Proving Temple's hypothesis for ¹Σ⁺, ³Σ⁺ and ³Π in LiHe₂H⁶⁺ (line with spacings R, 2R and R, R = 1.25 bohr)

Two electrons move in the continuum around fixed nuclei: Li, He(1), H and He(2) lie on a line in that order, with spacings R, 2R and R, where R = 1.25. In atomic units Ĥ = h₁ + h₂ + 1/r₁₂, with h = −∇²/2 − 3/r_Li − 2/r_He(1) − 1/r_H − 2/r_He(2). Energies omit the nuclear repulsion, 2/1.25 + 6/1.25 + 2/2.5 + 3/3.75 + 4/3.75 + 6/5 ≈ 10.267. The point group is C∞v, of whose rotations about the z axis only multiples of 45° are used to sort the states. In each of the sectors ¹Σ⁺ (totally symmetric), ³Σ⁺ and ³Π (transforming like x), the levels are E₀ ≤ E₁ ≤ …, with each multiplet counted once. How much repulsion must a bound on E₁ keep for Temple's inequality to bound E₀?

Bounds are rounded outwards (lower ones and ρ down, upper ones up). Gaps and widths come from the printed numbers, and the gaps are rounded up.

For a normalized ψ of K symmetrized correlated Gaussians, λ = ⟨Ĥ⟩ is an upper bound and r = (Ĥ − λ)ψ is the residual. If λ < ρ ≤ E₁, then (Ĥ − E₀)(Ĥ − ρ) ≥ 0, which gives Temple's E₀ ≥ λ − ‖r‖²/(ρ − λ). Even with half its kinetic energy, h is certified to stay above −14.1. So with T the electrons' kinetic energy and any s > 0, Ĥ + c ≥ (T + s)/2 for c = 28.2 + s/2. Dividing the product by Ĥ + c discounts the residual's short wavelengths, and gives the weighted bound E₀ ≥ λ − μ(ρ + c)/(ρ − λ) for a certified μ ≥ 2⟨r|(T + s)⁻¹|r⟩. Both norms are rounded up far enough to cover the rounding of λ.

The states of h below −1.74 are counted by the eigenvalues above 1 of its Birman–Schwinger kernel. Expanding that in 1540 Sturmians, with a bound on the rest, shows that eigenvalue number 19 is at most 0.983, so there are only 18: 8×σ + 4×π + δ. Gaussian orbitals |i⟩ approximate those, and 5×σ + 2×π more, marked °, allow for correlation. Bounds on their residuals prove h ≥ Σ eᵢ|i⟩⟨i| − 1.74(1 − P), where P projects on all 27. These are the main ones used below, with their radius about the centre of charge, their mean inverse distance from each kind of centre (which shows where they sit) and their e:

orbital | √⟨r²⟩ | ⟨1/r_Li⟩ | ⟨1/r_He(1)⟩ | ⟨1/r_H⟩ | ⟨1/r_He(2)⟩ | e
1σ | 1.99 | 2.84 | 0.95 | 0.28 | 0.21 | −6.871
2σ | 1.28 | 1.09 | 2.08 | 0.39 | 0.26 | −4.928
3σ | 2.80 | 0.22 | 0.30 | 1.02 | 1.83 | −4.047
1π | 2.02 | 0.84 | 0.79 | 0.31 | 0.23 | −3.158
4σ | 2.0 | 0.38 | 0.57 | 0.92 | 0.75 | −3.048
5σ | 2.7 | 0.77 | 0.55 | 0.34 | 0.26 | −2.658
2π | 2.3 | 0.43 | 0.48 | 0.52 | 0.40 | −2.385
7σ | 2.7 | 0.53 | 0.57 | 0.59 | 0.42 | −2.212
3π | 2.8 | 0.41 | 0.45 | 0.49 | 0.49 | −2.079
8σ | 3.4 | 0.26 | 0.35 | 0.46 | 0.51 | −1.873
4π | 3.3 | 0.42 | 0.45 | 0.28 | 0.24 | −1.792
5π° | 2.4 | 1.23 | 0.78 | 0.31 | 0.24 | −1.154
10σ° | 2.8 | 1.50 | 0.70 | 0.32 | 0.41 | −1.135
12σ° | 2.4 | 1.59 | 0.75 | 0.79 | 0.37 | −0.805

Without repulsion a configuration has its bare energy, the sum of its e. A state with an electron outside P is only known to lie above −6.871 − 1.74 = −8.611, a ceiling on every bound from these orbitals. Bazley's projection restores part of the repulsion: by Cauchy–Schwarz, 1/r₁₂ is at least the operator that is (Q r₁₂ Q)⁻¹ on a set Q of configurations and 0 elsewhere, so that replacement lowers every level. A bound is set either by an eigenvalue of the matrix inside Q or by something left outside. Q starts from the lowest two configurations. Each later step adds the lowest one outside if that holds the bound down, and otherwise the one that gains most at that step. The first few give a certificate: with their bare energies D on a diagonal and a rounded matrix M ≥ Q r₁₂ Q, completing squares in D + M⁻¹ − x leaves as many negative ones as there are eigenvalues below x. That is done with the exact M⁻¹ and shown rounded, without terms under 0.0005, and rounding M and x can leave it a little below the table's row for the same configurations. The conclusions use each table's last row, and not these short certificates. Each table also shows how far below λ the two bounds on E₀ fall with that ρ, rounded up.

¹Σ⁺ has 13·14/2 (σ⊗σ) + 6·7/2 (π⊗π) + 1·2/2 (δ⊗δ) = 113 configurations. With K = 256 (36 s), λ = −12.1703196, ‖r‖² = 0.313, s = 5, c = 30.7 and μ = 2.45×10⁻⁶.

added to Q | its bare energy | ρ set by | ρ | ρ − λ | Temple gap | weighted gap
nothing |  | 1σ 2σ | −11.799 | 0.3713196 | 0.843 | 0.0001248
(1σ)² | −6.871 − 6.871 = −13.742 | 1σ 2σ | −11.799 | 0.3713196 | 0.843 | 0.0001248
1σ 2σ | −6.871 − 4.928 = −11.799 | 1σ 3σ | −10.918 | 1.2523196 | 0.250 | 0.0000388
1σ 3σ | −6.871 − 4.047 = −10.918 | Q's matrix | −10.898 | 1.2723196 | 0.247 | 0.0000382
1σ 4σ | −6.871 − 3.048 = −9.919 | Q's matrix | −10.887 | 1.2833196 | 0.244 | 0.0000379
1σ 7σ | −6.871 − 2.212 = −9.083 | Q's matrix | −10.874 | 1.2963196 | 0.242 | 0.0000375
1σ 12σ° | −6.871 − 0.805 = −7.676 | Q's matrix | −10.858 | 1.3123196 | 0.239 | 0.0000371
all 113 |  | Q's matrix | −10.766 | 1.4043196 | 0.223 | 0.0000348

Dropping the repulsion already gives ρ > λ. For the first three, with x = −10.9:

rows of M | rows of M⁻¹, to four decimals | diagonal of D + M⁻¹ − x
0.786  −0.208  −0.002 | 1.3330  0.2294  0.0046 | −1.5090
−0.208  1.210  −0.080 | 0.2294  0.8669  0.0151 | −0.0321
−0.002  −0.080  4.610 | 0.0046  0.0151  0.2172 | 0.1992

The quadratic form is about −1.509(v₁ − 0.152v₂ − 0.003v₃)² + 0.199(v₃ + 0.080v₂)² + 0.0015v₂². Outside Q nothing is below 1σ 4σ at −9.919, so E₁ ≥ −10.9, against the table's −10.898.

³Σ⁺ has 13·12/2 (σ⊗σ) + 6·5/2 (π⊗π) = 93 configurations. With K = 256 (33 s), λ = −11.028679, ‖r‖² = 0.331, s = 5, c = 30.7 and μ = 6.12×10⁻⁶.

added to Q | its bare energy | ρ set by | ρ | ρ − λ | Temple gap | weighted gap
nothing |  | 1σ 3σ | −10.918 | 0.110679 | 3.00 | 0.001094
1σ 2σ | −6.871 − 4.928 = −11.799 | 1σ 3σ | −10.918 | 0.110679 | 3.00 | 0.001094
1σ 3σ | −6.871 − 4.047 = −10.918 | Q's matrix | −10.701 | 0.327679 | 1.02 | 0.000374
1σ 4σ | −6.871 − 3.048 = −9.919 | Q's matrix | −10.698 | 0.330679 | 1.01 | 0.000371
2σ 3σ | −4.928 − 4.047 = −8.975 | Q's matrix | −10.697 | 0.331679 | 0.998 | 0.000370
1σ 8σ | −6.871 − 1.873 = −8.744 | Q's matrix | −10.696 | 0.332679 | 0.995 | 0.000368
3σ 10σ° | −4.047 − 1.135 = −5.182 | Q's matrix | −10.696 | 0.332679 | 0.995 | 0.000368
all 93 |  | Q's matrix | −10.695 | 0.333679 | 0.992 | 0.000367

Dropping the repulsion already gives ρ > λ. For the first three, with x = −10.699:

rows of M | rows of M⁻¹, to four decimals | diagonal of D + M⁻¹ − x
1.445  −0.072  −0.211 | 0.6998  0.0162  0.0478 | −0.4002
−0.072  4.610  −0.511 | 0.0162  0.2211  0.0357 | 0.0021
−0.211  −0.511  3.264 | 0.0478  0.0357  0.3150 | 1.0950

The quadratic form is about 1.095(v₃ + 0.044v₁ + 0.033v₂)² − 0.402(v₁ − 0.036v₂)² + 0.0015v₂². Outside Q nothing is below 1σ 5σ at −9.529, so E₁ ≥ −10.699, against the table's −10.698.

³Π has 13·6 (σ⊗π) + 6·1 (π⊗δ) = 84 configurations. With K = 256 (64 s), λ = −9.32355, ‖r‖² = 0.429, s = 10, c = 33.2 and μ = 3.34×10⁻⁵. This ψ also reaches ³Φ, which Bazley's bound puts above −8.611.

added to Q | its bare energy | ρ set by | ρ | ρ − λ | Temple gap | weighted gap
nothing |  | 1σ 2π | −9.256 | 0.06755 | 6.36 | 0.01184
1σ 1π | −6.871 − 3.158 = −10.029 | 1σ 2π | −9.256 | 0.06755 | 6.36 | 0.01184
1σ 2π | −6.871 − 2.385 = −9.256 | 1σ 3π | −8.950 | 0.37355 | 1.15 | 0.00217
1σ 3π | −6.871 − 2.079 = −8.950 | Q's matrix | −8.919 | 0.40455 | 1.07 | 0.00201
1σ 5π° | −6.871 − 1.154 = −8.025 | Q's matrix | −8.916 | 0.40755 | 1.06 | 0.00200
2σ 3π | −4.928 − 2.079 = −7.007 | Q's matrix | −8.916 | 0.40755 | 1.06 | 0.00200
1σ 4π | −6.871 − 1.792 = −8.663 | Q's matrix | −8.915 | 0.40855 | 1.06 | 0.00199
all 84 |  | Q's matrix | −8.910 | 0.41355 | 1.04 | 0.00197

Dropping the repulsion already gives ρ > λ. For the first three, with x = −8.92:

rows of M | rows of M⁻¹, to four decimals | diagonal of D + M⁻¹ − x
1.573  −0.317  −0.060 | 0.6531  0.0796  0.0356 | −0.4559
−0.317  3.076  −1.063 | 0.0796  0.3732  0.1154 | 0.0372
−0.060  −1.063  3.479 | 0.0356  0.1154  0.3233 | 0.2933

The quadratic form is about −0.456(v₁ − 0.175v₂ − 0.078v₃)² + 0.296(v₃ + 0.411v₂)² + 0.0011v₂². Outside Q nothing is below 1σ 4π at −8.663, so E₁ ≥ −8.92, against the table's −8.919.

Below, E₀ is enclosed by λ and the smallest gap. Separate Ritz calculations bound E₁ from above. The width of E₀'s enclosure is given relative to the ionization energy (the ion's ground energy, from a separate trial function, less this level's upper bound: −6.867 + 12.170 = 5.303 for ¹Σ⁺, −6.867 + 11.028 = 4.161 for ³Σ⁺, −6.867 + 9.323 = 2.456 for ³Π).

sector | leading configurations of E₀ → E₁ (uncertified) | E₀ | width | E₁ | E₁ − E₀
¹Σ⁺ | (1σ)² (92%) → 1σ 3σ (78%) | [−12.1703544, −12.1703196] | 0.00066% | [−10.766, −10.705] | [1.404, 1.466]
³Σ⁺ | 1σ 2σ (99%) → 1σ 3σ (over 99%) | [−11.029046, −11.028679] | 0.0088% | [−10.695, −10.688] | [0.333, 0.342]
³Π | 1σ 1π (94%) → 1σ 2π (78%) | [−9.32552, −9.32355] | 0.080% | [−8.91, −8.895] | [0.413, 0.431]

The second Ritz value of ψ's Gaussians, −10.670 in ¹Σ⁺, is above E₁ and would be a false ρ. The lowest triplet is ³Σ⁺, as the same methods give ³Π ≥ −9.32552 and at least −8.611 in every other sector.